A ladder of bounds on the lowest ¹Σ⁺, ³Σ⁺ and ³Π levels of He₅H⁹⁺ (line, R = 1.25 bohr)

Two electrons move in the continuum around fixed nuclei: He(1), He(2), He(3), He(4), H and He(5) lie on a line in that order, with spacing R, where R = 1.25. In atomic units Ĥ = h₁ + h₂ + 1/r₁₂, with h = −∇²/2 − 2/r_He(1) − 2/r_He(2) − 2/r_He(3) − 2/r_He(4) − 1/r_H − 2/r_He(5). Energies omit the nuclear repulsion, 2·2/1.25 + 3·4/1.25 + 2/2.5 + 3·4/2.5 + 2/3.75 + 2·4/3.75 + 2/5 + 4/5 + 4/6.25 ≈ 22.907. The point group is C∞v, of whose rotations about the z axis only multiples of 45° are used to sort the states. In each of the sectors ¹Σ⁺ (totally symmetric), ³Σ⁺ and ³Π (transforming like x), the levels are E₀ ≤ E₁ ≤ …, with each multiplet counted once. Enclose E₀.

Bounds are rounded outwards (lower ones and ρ down, upper ones up). Percentage gaps come from the printed numbers.

The simplest bound unites the centres. With the hydrogen-like g_A = −∇²/2 − 11/r_A, h = (2/11)g_He(1) + (2/11)g_He(2) + (2/11)g_He(3) + (2/11)g_He(4) + (1/11)g_H + (2/11)g_He(5), so dropping the repulsion and filling each g's shells gives at least −121 for singlets (1s²) and −75.625 for triplets (1s 2s). The states of h below −3 are counted by the eigenvalues above 1 of its Birman–Schwinger kernel. Expanding that in 2310 Sturmians, with a bound on the rest, shows that eigenvalue number 17 is at most 0.991, so there are only 16: 8×σ + 3×π + δ. Gaussian orbitals |i⟩ approximate those, and 3×σ + 2×π more allow for correlation. Bounds on their residuals prove h ≥ Σ eᵢ|i⟩⟨i| − 3(1 − P), where P projects on all 23. These are the main ones used below, with their radius about the centre of charge, their mean inverse distance from each kind of centre (which shows where they sit) and their e:

orbital | √⟨r²⟩ | ⟨1/r_He(1)⟩ | ⟨1/r_He(2)⟩ | ⟨1/r_He(3)⟩ | ⟨1/r_He(4)⟩ | ⟨1/r_H⟩ | ⟨1/r_He(5)⟩ | e
1σ | 1.17 | 0.48 | 1.08 | 1.67 | 0.94 | 0.42 | 0.27 | −7.189
2σ | 1.67 | 0.68 | 1.31 | 0.79 | 1.19 | 0.50 | 0.29 | −6.521
3σ | 1.83 | 0.77 | 0.80 | 1.13 | 1.08 | 0.62 | 0.34 | −5.811
4σ | 2.88 | 0.50 | 0.38 | 0.39 | 0.54 | 0.97 | 1.35 | −5.102
1π | 1.6 | 0.40 | 0.65 | 0.83 | 0.64 | 0.40 | 0.27 | −4.393
2π | 2.1 | 0.45 | 0.61 | 0.56 | 0.62 | 0.48 | 0.31 | −3.832
3π | 2.6 | 0.43 | 0.47 | 0.50 | 0.49 | 0.53 | 0.41 | −3.305

¹Σ⁺ has 11·12/2 (σ⊗σ) + 5·6/2 (π⊗π) + 1·2/2 (δ⊗δ) = 82 configurations. ³Σ⁺ has 11·10/2 (σ⊗σ) + 5·4/2 (π⊗π) = 65 configurations. ³Π has 11·5 (σ⊗π) + 5·1 (π⊗δ) = 60 configurations. Without repulsion a configuration has its bare energy, the sum of its e. A state with an electron outside P is only known to lie above −7.189 − 3 = −10.189, a ceiling on every bound from these orbitals. Bazley's projection restores part of the repulsion: by Cauchy–Schwarz, 1/r₁₂ is at least the operator that is (Q r₁₂ Q)⁻¹ on a set Q of configurations and 0 elsewhere, so that replacement lowers every level.

Alone in Q, a configuration is lifted by 1/⟨r₁₂⟩, which is less than its true ⟨1/r₁₂⟩, while the others stay at their bare energies. The lowest few are:

sector | configuration | bare | ⟨r₁₂⟩ | bare + 1/⟨r₁₂⟩ | ⟨1/r₁₂⟩
¹Σ⁺ | (1σ)² | −7.189 − 7.189 = −14.378 | 1.285 | −13.60 | 1.07
¹Σ⁺ | 1σ 2σ | −7.189 − 6.521 = −13.710 | 1.258 | −12.92 | 1.08
¹Σ⁺ | (2σ)² | −6.521 − 6.521 = −13.042 | 1.873 | −12.51 | 0.874
¹Σ⁺ | 1σ 3σ | −7.189 − 5.811 = −13.000 | 1.729 | −12.42 | 0.987
³Σ⁺ | 1σ 2σ | −7.189 − 6.521 = −13.710 | 2.062 | −13.23 | 0.564
³Σ⁺ | 1σ 3σ | −7.189 − 5.811 = −13.000 | 1.914 | −12.48 | 0.611
³Σ⁺ | 2σ 3σ | −6.521 − 5.811 = −12.332 | 2.600 | −11.95 | 0.502
³Σ⁺ | 1σ 4σ | −7.189 − 5.102 = −12.291 | 3.209 | −11.98 | 0.371
³Π | 1σ 1π | −7.189 − 4.393 = −11.582 | 1.793 | −11.02 | 0.657
³Π | 1σ 2π | −7.189 − 3.832 = −11.021 | 2.168 | −10.56 | 0.548
³Π | 2σ 1π | −6.521 − 4.393 = −10.914 | 2.027 | −10.42 | 0.584
³Π | 1σ 3π | −7.189 − 3.305 = −10.494 | 2.673 | −10.12 | 0.462

With Q made of all configurations of the lowest orbitals (58 s in all), each sector's first two levels are bounded as follows:

orbitals | size of Q in ¹Σ⁺ | E₀ ≥ | E₁ ≥ | size of Q in ³Σ⁺ | E₀ ≥ | E₁ ≥ | size of Q in ³Π | E₀ ≥ | E₁ ≥
1 | 1 | −13.710 | −13.601 | 0 | −13.710 | −13.000 | 0 | −11.582 | −11.021
2 | 3 | −13.574 | −13.000 | 1 | −13.226 | −13.000 | 0 | −11.582 | −11.021
3 | 6 | −13.546 | −12.898 | 3 | −13.200 | −12.478 | 0 | −11.582 | −11.021
4 | 10 | −13.544 | −12.886 | 6 | −13.196 | −12.471 | 0 | −11.582 | −11.021
7 | 16 | −13.534 | −12.866 | 10 | −13.190 | −12.454 | 5 | −11.021 | −11.020
11 | 31 | −13.522 | −12.849 | 22 | −13.186 | −12.446 | 14 | −11.005 | −10.573
16 | 43 | −13.521 | −12.845 | 31 | −13.186 | −12.445 | 27 | −10.995 | −10.562
19 | 56 | −13.514 | −12.834 | 42 | −13.182 | −12.438 | 40 | −10.986 | −10.554
23 | 82 | −13.503 | −12.826 | 65 | −13.181 | −12.437 | 60 | −10.977 | −10.549

For a normalized ψ of K symmetrized correlated Gaussians, λ = ⟨Ĥ⟩ is an upper bound and r = (Ĥ − λ)ψ is the residual. If λ < ρ ≤ E₁, then (Ĥ − E₀)(Ĥ − ρ) ≥ 0, which gives Temple's E₀ ≥ λ − ‖r‖²/(ρ − λ). Even with half its kinetic energy, h is certified to stay above −11.7. So with T the electrons' kinetic energy and any s > 0, Ĥ + c ≥ (T + s)/2 for c = 23.4 + s/2. Dividing the product by Ĥ + c discounts the residual's short wavelengths, and gives the weighted bound E₀ ≥ λ − μ(ρ + c)/(ρ − λ) for a certified μ ≥ 2⟨r|(T + s)⁻¹|r⟩. Both norms are rounded up far enough to cover the rounding of λ.

¹Σ⁺ has ρ = −12.826, s = 5 and c = 25.9:

K | λ | ‖r‖² | μ | Temple's bound | weighted bound | seconds
4 | −13.091 | 10.4 | 0.427 | −52.4 | −34.158 | 0.1
8 | −13.294 | 9.48 | 0.238 | −33.6 | −19.943 | 0.3
16 | −13.396 | 7.48 | 0.112 | −26.6 | −15.965 | 0.7
32 | −13.441 | 4.36 | 0.0334 | −20.54 | −14.152 | 1.4
64 | −13.455 | 2.52 | 0.00764 | −17.47 | −13.614 | 3.8
128 | −13.4581 | 1.15 | 0.00125 | −15.28 | −13.4840 | 11
256 | −13.45858 | 0.482 | 0.000145 | −14.221 | −13.46158 | 42

In the last row ρ − λ = 0.63258, so the weighted bound subtracts 0.000145·13.074/0.63258 ≤ 0.00300.

³Σ⁺ has ρ = −12.437, s = 5 and c = 25.9:

K | λ | ‖r‖² | μ | Temple's bound | weighted bound | seconds
4 | −12.813 | 10.8 | 0.377 | −41.6 | −26.312 | 0.1
8 | −13.008 | 9.69 | 0.235 | −30.0 | −18.549 | 0.2
16 | −13.111 | 7.30 | 0.0902 | −24.0 | −14.913 | 0.6
32 | −13.151 | 4.36 | 0.0266 | −19.26 | −13.653 | 1.3
64 | −13.163 | 2.39 | 0.00637 | −16.46 | −13.282 | 3.7
128 | −13.1655 | 1.17 | 0.00111 | −14.78 | −13.1861 | 11
256 | −13.16593 | 0.458 | 0.000117 | −13.795 | −13.16810 | 41

In the last row ρ − λ = 0.72893, so the weighted bound subtracts 0.000117·13.463/0.72893 ≤ 0.00217.

³Π has ρ = −10.549, s = 5 and c = 25.9 (its Gaussians also reach ³Φ, which Bazley's bound puts above −10.189):

K | λ | ‖r‖² | μ | Temple's bound | weighted bound | seconds
4 | −10.728 | 5.66 | 0.255 | −42.4 | −32.597 | 0.2
8 | −10.854 | 4.54 | 0.112 | −25.8 | −16.492 | 0.4
16 | −10.918 | 3.36 | 0.0532 | −20.03 | −13.132 | 1.0
32 | −10.945 | 2.09 | 0.0164 | −16.23 | −11.581 | 2.5
64 | −10.953 | 1.29 | 0.00480 | −14.15 | −11.136 | 6.6
128 | −10.9551 | 0.601 | 0.000931 | −12.44 | −10.9903 | 22
256 | −10.95550 | 0.317 | 0.000177 | −11.736 | −10.96219 | 85

In the last row ρ − λ = 0.40650, so the weighted bound subtracts 0.000177·15.351/0.40650 ≤ 0.00669.

Here are the lower bounds together. In brackets is each one's gap to the best upper bound, relative to the ionization energy (the ion's ground energy, from a separate trial function, less this level's upper bound: −7.185 + 13.458 = 6.273 for ¹Σ⁺, −7.185 + 13.165 = 5.980 for ³Σ⁺, −7.185 + 10.955 = 3.770 for ³Π).

method | ¹Σ⁺ | ³Σ⁺ | ³Π
united centres | −121 (1714%) | −75.625 (1044%) | −75.625 (1715%)
bare | −14.378 (15%) | −13.710 (9.1%) | −11.582 (17%)
Bazley, one configuration | −13.710 (4.0%) | −13.226 (1.0%) | −11.025 (1.8%)
Bazley, 23 orbitals | −13.503 (0.71%) | −13.181 (0.25%) | −10.977 (0.57%)
Temple | −14.221 (12%) | −13.795 (11%) | −11.736 (21%)
weighted | −13.46158 (0.048%) | −13.16810 (0.036%) | −10.96219 (0.18%)
E₀ ∈ | [−13.46158, −13.45858] | [−13.16810, −13.16593] | [−10.96219, −10.95550]

³Σ⁺ − ¹Σ⁺ is in [0.29048, 0.29565], and the first row whose bound on ³Σ⁺ proves that order is "Bazley, one configuration". ³Π − ¹Σ⁺ is in [2.49639, 2.50608], and the first row whose bound on ³Π proves that order is "bare". Adding at least 22.906 for the centres puts ¹Σ⁺ above 9.444, at least 13.444 above separated ground-state He⁺ + He⁺ + He²⁺ + He²⁺ + He²⁺ + H⁺ (−2 − 2 = −4). Adding at least 22.906 for the centres puts ³Σ⁺ above 9.737, at least 13.737 above separated ground-state He⁺ + He⁺ + He²⁺ + He²⁺ + He²⁺ + H⁺. The lowest triplet is ³Σ⁺, as the same methods give ³Π ≥ −10.96219 and at least −10.189 in every other sector. The last trial functions have these means, which are not bounds (Σ runs over the electrons, and equivalent centres are averaged):

state | kinetic energy | r₁₂ | 1/r₁₂ | Σ1/r_He(1) | Σ1/r_He(2) | Σ1/r_He(3) | Σ1/r_He(4) | Σ1/r_H | Σ1/r_He(5)
¹Σ⁺ | 3.950 | 1.73 | 0.763 | 1.058 | 2.266 | 2.788 | 1.982 | 0.887 | 0.549
³Σ⁺ | 4.433 | 2.26 | 0.508 | 1.212 | 2.375 | 2.249 | 2.171 | 0.957 | 0.568
³Π | 3.433 | 2.02 | 0.581 | 0.899 | 1.745 | 2.318 | 1.559 | 0.835 | 0.546